Two protons and five neutrons in the 0d5/2 shell with a repulsion in J = 4 pairs alone: bounds on the lowest T = 3/2 level

Two protons and five neutrons occupy one j = 5/2 orbit, a finite basis of 12 states. In MeV,
H = n₄,
where n_J counts the pairs of angular momentum J = 0, …, 5 (isospin 1 for even J, 0 for odd). The lowest level thus has as few J = 4 pairs as its quantum numbers permit. Bound E, the lowest of the eleven levels with isospin T = 3/2 and any total spin I.

Bounds are rounded outwards (lower ones down, upper ones up). Gaps and percentages come from the printed numbers.

⟨H⟩ depends only on the mean n_J ≥ 0, so minimizing it under any conditions that every state obeys bounds E from below. There are 7·6/2 = 21 pairs, so E ≥ 21·0 = 0. Written as a sum over pairs, T² fixes Y = n₀ + n₂ + n₄ at T(T + 1)/2 + 3·7·5/8 = 15. These sum rules still give 0.00, at n₀ = 15 and n₁ = 6.

The square of the rank-k multipole operator (k = 1, …, 5) can't be negative. Recoupled into pairs, it is G_k = 7 + 2 Σ R_k(J) n_J ≥ 0, with R_k(J) = −6(−1)^J{5/2 5/2 J; 5/2 5/2 k} (a 6j symbol). The isovector one (k ≥ 1) is G′_k = 21 + 2 (Σ_(J even) − 3 Σ_(J odd)) R_k(J) n_J ≥ 0. The five holes form pairs too. In a channel of w = 2J + 1 (singlet) or 3(2J + 1) (triplet) states, reordering the operators counts h_J = n_J + w(1 − 2·7/12) ≥ 0 of them, so n₀ ≥ 1/2, n₁ ≥ 1/2, n₂ ≥ 5/2, n₃ ≥ 7/6, n₄ ≥ 9/2 and n₅ ≥ 11/6. The SO(5) quasi-spin Casimir gives n₀ = [(7 − v)(11 − v)/4 + t(t + 1) − 15/4]/6 at seniority v and reduced isospin t. State counting allows (v, t) = (1, 1/2), (3, 3/2) and (3, 1/2), with n₀ = 2, 4/3 and 5/6, so 5/6 ≤ n₀ ≤ 2.

Of these 18 inequalities the minimum violates nine. Each step imposes the violated one that raises the bound most. Only the closest runners-up are named, and bounds come from the unrounded minima.
1. Imposing n₄ ≥ 9/2 gives E ≥ 4.50, at n₀ = 21/2, n₁ = 6 and n₄ = 9/2. In its place, G₁ (which was −34) would give 2.58, n₂ ≥ 5/2 would give no gain and n₃ ≥ 7/6 would give no gain.
2. Imposing n₂ ≥ 5/2 gains nothing, but moves the minimum to n₀ = 8, n₁ = 6, n₂ = 5/2 and n₄ = 9/2.
3. Imposing n₃ ≥ 7/6 gains nothing, but moves the minimum to n₀ = 8, n₁ = 29/6, n₂ = 5/2, n₃ = 7/6 and n₄ = 9/2.
4. Imposing n₅ ≥ 11/6 gains nothing, but moves the minimum to n₀ = 8, n₁ = 3, n₂ = 5/2, n₃ = 7/6, n₄ = 9/2 and n₅ = 11/6.
5. G₁ = 7 − (70 n₀ + 62 n₁ + 46 n₂ + 22 n₃ − 10 n₄ − 50 n₅)/35 is −101/7 there. Imposing G₁ ≥ 0 gains nothing, but moves the minimum to n₂ = 21/2, n₃ = 107/72, n₄ = 9/2 and n₅ = 325/72.
6. G′₁ = 21 − (70 n₀ − 186 n₁ + 46 n₂ − 66 n₃ − 10 n₄ + 150 n₅)/35 is −8.06 there. Imposing G′₁ ≥ 0 gives E ≥ 5.75, at n₂ ≈ 9.24, n₃ ≈ 2.47, n₄ ≈ 5.76 and n₅ ≈ 3.53. In its place, n₁ ≥ 1/2 would give 5.08.
7. Imposing n₀ ≥ 5/6 gives E ≥ 6.11, at n₀ = 5/6, n₂ ≈ 8.05, n₃ ≈ 2.47, n₄ ≈ 6.12 and n₅ ≈ 3.53. In its place, G₄ (which was −1.8) would give 5.98.
8. Imposing n₁ ≥ 1/2 gains nothing, but moves the minimum to n₀ = 5/6, n₁ = 1/2, n₂ ≈ 8.051, n₃ = 27/16, n₄ ≈ 6.116 and n₅ = 61/16.
Now all 18 hold, and n₄ ≥ 9/2, n₂ ≥ 5/2, n₃ ≥ 7/6 and n₅ ≥ 11/6 are no longer tight. The linear program's multipliers give a certificate, in which no term after the first is negative in this sector. Using Σ n_J = 21,
H = 685/112 + (15/32) G₁ + (5/32) G′₁ + (3/7) (n₀ − 5/6) + (23/28) (Y − 15) ≥ 685/112.
Leaving out one group at a time, the linear program falls to 4.50 without the odd-rank G_k, to 5.77 without the G′_k and to 6.09 without seniority, and can spare the even-rank G_k or the hole pairs.

Trial states in this sector bound E from above. The one of seniority 1, with n_J ≈ 2.00, 0.86, 4.64, 2.00, 8.36, 3.14, gives E ≤ 8.36. The best T = 3/2 vector in 12 determinants (7 ms), with n_J ≈ 0.83, 1.07, 6.56, 1.92, 7.61, 3.01, gives E ≤ 7.61. The best vector's excess of 1.50 MeV over 6.11 comes from the certificate's terms (multiplier times value in the unrounded state), led by (5/32)·9.29 for G′₁ (97%) and (15/32)·0.0857 for G₁ (3%).

For O of the form a†a†a† (T1) or a†a†a (T2), the three-body terms of O†O + OO† ≥ 0 cancel, which leaves 25 matrix conditions on the n_J, of size ≤ 6. Another minimum of the linear program violates seven, above all T2 at rank 5/2 and isospin 1/2. That one implies −12 n₀ + 33 n₁ − 5 n₂ + 9 n₃ + 4 n₄ − 4 n₅ ≥ 0, where step 8 has −9.4, and this cut alone gives 6.30. With all 25, a minimum (uncertified) has n_J ≈ 0.83, 0.82, 6.93, 2.05, 7.23, 3.12.
conditions | E ≥ | gap | time
sum rules | 0.00 | 547% | <1 ms
linear program | 6.11 | 108% | 2 ms
+ T1 | 6.68 | 67% | 10 ms
+ T2 | 7.23 | 27% | 30 ms
Gaps to the upper bound are shares of the 1.39 MeV of binding below 9.00, the mean energy of all T = 3/2 states. So 7.23 ≤ E ≤ 7.61 MeV, with the lower bound from the T2 row, whose own certificate isn't printed.

At fixed I, Σ J(J + 1) n_J is fixed too, and each spin gets its own two lower bounds and upper bound.
I | levels | linear program | + T1, T2 | E ≤
1/2 | 1 | 6.15 | 7.24 | 7.61
3/2 | 2 | 6.31 | 7.28 | 8.04
5/2 | 2 | 6.58 | 7.34 | 8.12
7/2 | 2 | 6.95 | 7.63 | 8.22
9/2 | 2 | 7.44 | 8.06 | 8.50
11/2 | 1 | 8.03 | 8.64 | 9.36
13/2 | 1 | 8.92 | 9.39 | 9.83
The lowest T = 3/2 level lies at or below 7.61. Run on all 7 possible spins, the linear program leaves I ≤ 9/2 for it, the least bound among the rest being 8.03 at I = 11/2. Adding T1 and T2 leaves I = 1/2, 3/2 or 5/2, the least bound among the rest being 7.63 at I = 7/2. The least of all the spins' bounds, at I = 1/2, sharpens the result to E ≥ 7.24 MeV.